A one-dimensional cluster ABCD with contact forces

The real line holds one particle A of mass 1, one particle B of mass 1, one particle C of mass 1 and a fixed centre D. H = Σpᵢ²/2mᵢ + Σgᵢⱼδ(xᵢ − xⱼ) over six pairs (ħ = 1), where g(AB) = −1, g(AC) = −2, g(AD) = −1, g(BC) = −2, g(BD) = −2 and g(CD) = −1. Is ABCD stable, and where is the bottom E of its spectrum?

Decimal bounds, including those on the margin of stability, are rounded outwards (lower ones down, upper ones up). Percentages come from the printed bounds.

A pair of reduced mass μ has the cusp exp(−κ|x|), with κ = −μg: κ(AB) = 1 × 1/2 = 1/2, κ(AC) = 2 × 1/2 = 1, κ(AD) = 1 × 1 = 1, κ(BC) = 2 × 1/2 = 1, κ(BD) = 2 × 1 = 2 and κ(CD) = 1 × 1 = 1. So AB is bound at −½ × 1/2 × 1 = −1/4, AC is bound at −½ × 1 × 2 = −1, AD is bound at −½ × 1 × 1 = −1/2, BC is bound at −½ × 1 × 2 = −1, BD is bound at −½ × 2 × 2 = −2 and CD is bound at −½ × 1 × 1 = −1/2.

Share each particle's kinetic energy equally among its attractive pairs (three for A, three for B, three for C), which then have reduced masses μ(AB) = 3/2, μ(AC) = 3/2, μ(AD) = 3, μ(BC) = 3/2, μ(BD) = 3 and μ(CD) = 3. That gives E ≥ −Σμg²/2 = −63/4 = −15.7500.

Barta: E is at least the least Hψ/ψ of any positive ψ. The product ψ of the six cusps cancels every δ, and decays in each gap at the rate a = Σκ of the pairs spanning it. With vᵢ = −∂ᵢ ln ψ/mᵢ, the twelve orderings up to reflection have
ordering | a | v | Hψ/ψ = −Σ½mv² | probability, rounded to sum to 1
ABCD | 5/2, 5, 4 | −5/2, −5/2, 1, 0 | −27/4 | 0.0710
ABDC | 5/2, 5, 3 | −5/2, −5/2, 0, 3 | −43/4 | 0.0947
ACBD | 5/2, 7/2, 4 | −5/2, −1, −1/2, 0 | −15/4 | 0.1014
ACDB | 5/2, 7/2, 7/2 | −5/2, −1, 0, 7/2 | −39/4 | 0.1159
ADBC | 5/2, 9/2, 3 | −5/2, 0, 3/2, 3 | −35/4 | 0.1052
ADCB | 5/2, 9/2, 7/2 | −5/2, 0, 1, 7/2 | −39/4 | 0.0902
BACD | 7/2, 5, 4 | −7/2, −3/2, 1, 0 | −31/4 | 0.0507
BADC | 7/2, 5, 3 | −7/2, −3/2, 0, 3 | −47/4 | 0.0676
BCAD | 7/2, 9/2, 4 | −7/2, −1, 1/2, 0 | −27/4 | 0.0564
BDAC | 7/2, 7/2, 3 | −7/2, 0, 1/2, 3 | −43/4 | 0.0966
CABD | 3, 7/2, 4 | −3, −1/2, −1/2, 0 | −19/4 | 0.0845
CBAD | 3, 9/2, 4 | −3, −3/2, 1/2, 0 | −23/4 | 0.0658
The least value, in BADC, proves E ≥ −47/4 = −11.7500. The probabilities go as 1/Πa, and averaging with their unrounded values gives E ≤ −76331/9316 ≤ −8.1935.

The v need not be a gradient. Squaring ∂ᵢ + mᵢvᵢ proves E ≥ −max Σ½mv² whenever the separation speeds of two neighbours, before and after their exchange, add up to at least −2g: 2 for AB, 4 for AC, 2 for AD, 4 for BC, 4 for BD and 2 for CD. The centre D keeps v = 0. The optimum rounds to this, with v reversed and negated in mirror images.
ordering | v | Σ½mv²
ABCD | −3.04, −2.78, 0.35, 0 | 8.54625
ABDC | −2.5, −2.33, 0, 2.35 | 8.6007
ACBD | −3.47, −1.98, −1.11, 0 | 8.5967
ACDB | −2.76, −1.08, 0, 2.89 | 8.56805
ADBC | −2.09, 0, 1.67, 3.16 | 8.5713
ADCB | −2.12, 0, 0.92, 3.43 | 8.55285
BACD | −3.66, −1.92, 0.35, 0 | 8.60225
BADC | −3.14, −1.31, 0, 2.35 | 8.5491
BCAD | −3.82, −1.61, 0.12, 0 | 8.59945
BDAC | −2.77, 0, 0.69, 3.01 | 8.60455
CABD | −3.75, −1.24, −1.23, 0 | 8.5565
CBAD | −3.69, −1.9, 0.09, 0 | 8.6171
In ACDB, for instance, AC has 1.68 + 2.32 = 4 with CADB, CD has 1.08 + 0.92 = 2 with ADCB and DB has 2.89 + 1.11 = 4 with ACBD. Hence E ≥ −8.6171.

For an upper bound, let the rate in a gap depend freely on the two groups that it separates: a = 2.5 for A–BCD, 3.3 for B–ACD, 3 for C–ABD, 4.8 for D–ABC, 5 for AB–CD, 3.9 for AC–BD and 4.7 for AD–BC.
ordering | probability, rounded to sum to 1 | v | Σ½mv² | contacts Σga
ABCD | 0.0655 | −2.5, −2.5, 0.2, 0 | 6.270 | −2.5 − 10 − 4.8 = −17.3
ABDC | 0.1047 | −2.5, −2.5, 0, 3 | 10.75 | −2.5 − 10 − 3 = −15.5
ACBD | 0.0839 | −2.5, −1.4, −0.9, 0 | 4.510 | −5 − 7.8 − 9.6 = −22.4
ACDB | 0.1220 | −2.5, −1.4, 0, 3.3 | 9.550 | −5 − 3.9 − 6.6 = −15.5
ADBC | 0.1114 | −2.5, 0, 1.7, 3 | 9.070 | −2.5 − 9.4 − 6 = −17.9
ADCB | 0.1013 | −2.5, 0, 1.4, 3.3 | 9.550 | −2.5 − 4.7 − 6.6 = −13.8
BACD | 0.0496 | −3.3, −1.7, 0.2, 0 | 6.910 | −3.3 − 10 − 4.8 = −18.1
BADC | 0.0793 | −3.3, −1.7, 0, 3 | 11.39 | −3.3 − 5 − 3 = −11.3
BCAD | 0.0527 | −3.3, −1.4, −0.1, 0 | 6.430 | −6.6 − 9.4 − 4.8 = −20.8
BDAC | 0.1017 | −3.3, 0, 0.9, 3 | 10.35 | −6.6 − 3.9 − 6 = −16.5
CABD | 0.0699 | −3, −0.9, −0.9, 0 | 5.310 | −6 − 3.9 − 9.6 = −19.5
CBAD | 0.0580 | −3, −1.7, −0.1, 0 | 5.950 | −6 − 4.7 − 4.8 = −15.5
The unrounded entries give E ≤ −8.3372, and sums of 3, 8 and 24 such functions give −8.3601, −8.4107 and −8.4492 (1.4 s).

Against E ≤ −8.4492, relative gaps are 86% for shared kinetic energy, 39% for Barta and 1.5% for the unrounded v, whose bound is −8.5783 (30 ms). Uncertified, the optimum's multipliers (and the trial state) give probability 0.128 (0.123) to ACDB, 0.123 (0.118) to ADBC and 0.123 (0.114) to ABDC, the trial state's three likeliest orderings, while ⟨δ⟩ is 1.46 (1.43) for AB, 1.59 (1.56) for AC, 1.86 (1.87) for AD, 1.74 (1.68) for BC, 2.58 (2.53) for BD and 2.02 (2.01) for CD.

The same bound on the fragments gives thresholds of at least −4.6949 for A + BCD, at least −3.3865 for C + ABD, −3 for AC + BD, at least −2.8728 for D + ABC, at least −2.7778 for B + ACD, −3/2 for AD + BC and −3/4 for AB + CD. So ABCD is stable, by at least 3.7543, or about 44% of |E|.